Sums of squares for a spin-½ chain of period two with XIZ, ZXX, XZ and Z terms

Each cell n ∈ ℤ has two spins ½, with Pauli matrices (Xₙ, Yₙ, Zₙ) and (X′ₙ, Y′ₙ, Z′ₙ), and

H = Σₙ [−XₙZₙ₊₁ − 0.5 ZₙX′ₙXₙ₊₁ + 0.5 X′ₙZₙ₊₁ + 1.5 Zₙ].

Bound the ground-state energy per cell, e, by writing H as a constant plus squares.

Bounds are rounded outwards (lower ones down, upper ones up), but values after ≈ are rounded to the nearest. Gaps come from the printed numbers, unless stated otherwise.

Term by term, e ≥ −3.5. Anticommuting terms do better: (−X₁Z₂ + 1.5Z₁)² = 3.25 and (−0.5Z₁X′₁X₂ + 0.5X′₁Z₂)² = 0.5, so e ≥ −√3.25 − √0.5 ≥ −2.510.

A square A†A has a nonnegative mean, and a Pauli string's lies in [−1, 1]. Write ≃ for equality once summed over translates.
A = 9X₂ − 7iY₂ − 5Z₁X′₁ has A†A = 155 + 126Z₂ − 90Z₁X′₁X₂ ≃ 155 + 126Z₁ − 90Z₁X′₁X₂.
B = 9 + X₂ + 8X′₁Z₂ − 4X₂Z₃ has B†B = 162 + 18X₂ − 8Z₃ + 144X′₁Z₂ − 72X₂Z₃ ≃ 162 + 18X₁ − 8Z₁ + 144X′₁Z₂ − 72X₁Z₂.
C = 9 + X₂ + 7Z₂ − 2X₁Z₂ − 4X₂Z₃ has C†C = 151 − 28X₁ + 18X₂ + 126Z₂ − 8Z₃ − 36X₁Z₂ − 72X₂Z₃ ≃ 151 − 10X₁ + 118Z₁ − 108X₁Z₂.
The summand of H is then ≃ (1/180) A†A + (1/288) B†B + (1/144) C†C − 89/36 + (1/144) X₁ + (1/120) Z₁, so e ≥ −89/36 − 1/144 − 1/120 = −199/80 ≈ −2.4875.

A better choice:
D = 12 + 10X′₁Z₂ − 7Z₁X′₁X₂ has D†D = 293 + 240X′₁Z₂ − 168Z₁X′₁X₂.
E = 7 + 6Z₂ − 4Z₁X′₁X₂ has E†E = 101 + 84Z₂ − 56Z₁X′₁X₂ ≃ 101 + 84Z₁ − 56Z₁X′₁X₂.
F = 9 − 7X₁ + 7iY₁ + 11Z₁ − 6X₁Z₂ has F†F = 336 + 28X₁ + 296Z₁ + 84Z₂ − 108X₁Z₂ + 84Z₁Z₂ ≃ 336 + 28X₁ + 380Z₁ − 108X₁Z₂ + 84Z₁Z₂.
G = 11 − 2iY₁ + 2X₂ + 8Z₂ − 3X₁Z₂ − 4X₂Z₃ has G†G = 218 − 48X₁ + 44X₂ + 176Z₂ − 16Z₃ − 66X₁Z₂ − 12Z₁Z₂ − 88X₂Z₃ ≃ 218 − 4X₁ + 160Z₁ − 154X₁Z₂ − 12Z₁Z₂.
The summand of H is then ≃ 0.00204 D†D + 0.0028 E†E + 0.00084 F†F + 0.0059 G†G − 2.44896 + 0.00008 X₁ + 0.0016 Z₁ + 0.0104 X′₁Z₂ − 0.00068 X₁Z₂ + 0.00024 Z₁Z₂ − 0.00048 Z₁X′₁X₂, so e ≥ −2.46244, after subtracting the sizes of the leftover strings.

Matrix-product states of bond dimension χ give e ≤ −2.429094 (χ = 2) and −2.429109 (χ = 4 to 32). From its unrounded means, the best has ⟨D†D⟩ = 7.1, ⟨E†E⟩ = 2.2, ⟨F†F⟩ = 5.3 and ⟨G†G⟩ = 0.93. With their weights these contribute 0.0145 + 0.0062 + 0.0045 + 0.0055 = 0.0307 to its excess of about 0.0333 over −2.46244, and the leftover strings the rest. The best product state found has −2.388858, which puts the correlation energy at about 0.040251. Gaps to −2.429109 below are fractions of that.

A semidefinite program finds the best squares built from all strings, of limited length, in a window of sites (ordered 1, 1′, 2, …), with leftover terms of H bounded by their size:

most factors | most sites spanned | window | strings | e ≥ | gap | time
1 | 1 | 4 | 13 | −2.751 | 800% | 0.01 s
1 | 1 | 12 | 37 | −2.727 | 740% | 0.02 s
2 | 2 | 4 | 40 | −2.50001 | 176% | 0.03 s
2 | 2 | 10 | 112 | −2.447 | 44% | 0.04 s
2 | 3 | 6 | 100 | −2.4336 | 11% | 0.04 s
3 | 3 | 4 | 112 | −2.50001 | 176% | 0.04 s
3 | 3 | 6 | 208 | −2.4336 | 11% | 0.1 s
2 | 3 | 10 | 184 | −2.429171 | 0.15% | 0.3 s
3 | 3 | 8 | 304 | −2.42954 | 1.1% | 0.4 s
3 | 3 | 12 | 496 | −2.429129 | 0.050% | 3 s
3 | 4 | 6 | 397 | −2.4336 | 11% | 0.8 s
4 | 4 | 6 | 640 | −2.4336 | 11% | 1 s

So −2.429129 ≤ e ≤ −2.429109. The lower bound comes from the row (3, 3, 12), by a separate certificate that is not printed. The row (2, 3, 10) falls from −2.429171 to −2.429185 when the squares may not use Zₙ anywhere. Dropping Yₙ, Xₙ, the identity, X′ₙ, ZₙX′ₙ, YₙX′ₙ or XₙX′ₙ alone widens its unrounded gap by under 16%. Other strings, which it uses no more than these, were not tested.

uncertified mean | best row's optimum | trial state
XₙZₙ₊₁ | 0.465 | 0.465
ZₙX′ₙXₙ₊₁ | 0.465 | 0.465
X′ₙZₙ₊₁ | −0.866 | −0.866
Zₙ | −0.866 | −0.866
Xₙ | −0.463 | −0.463
ZₙZₙ₊₁ | 0.732 | 0.732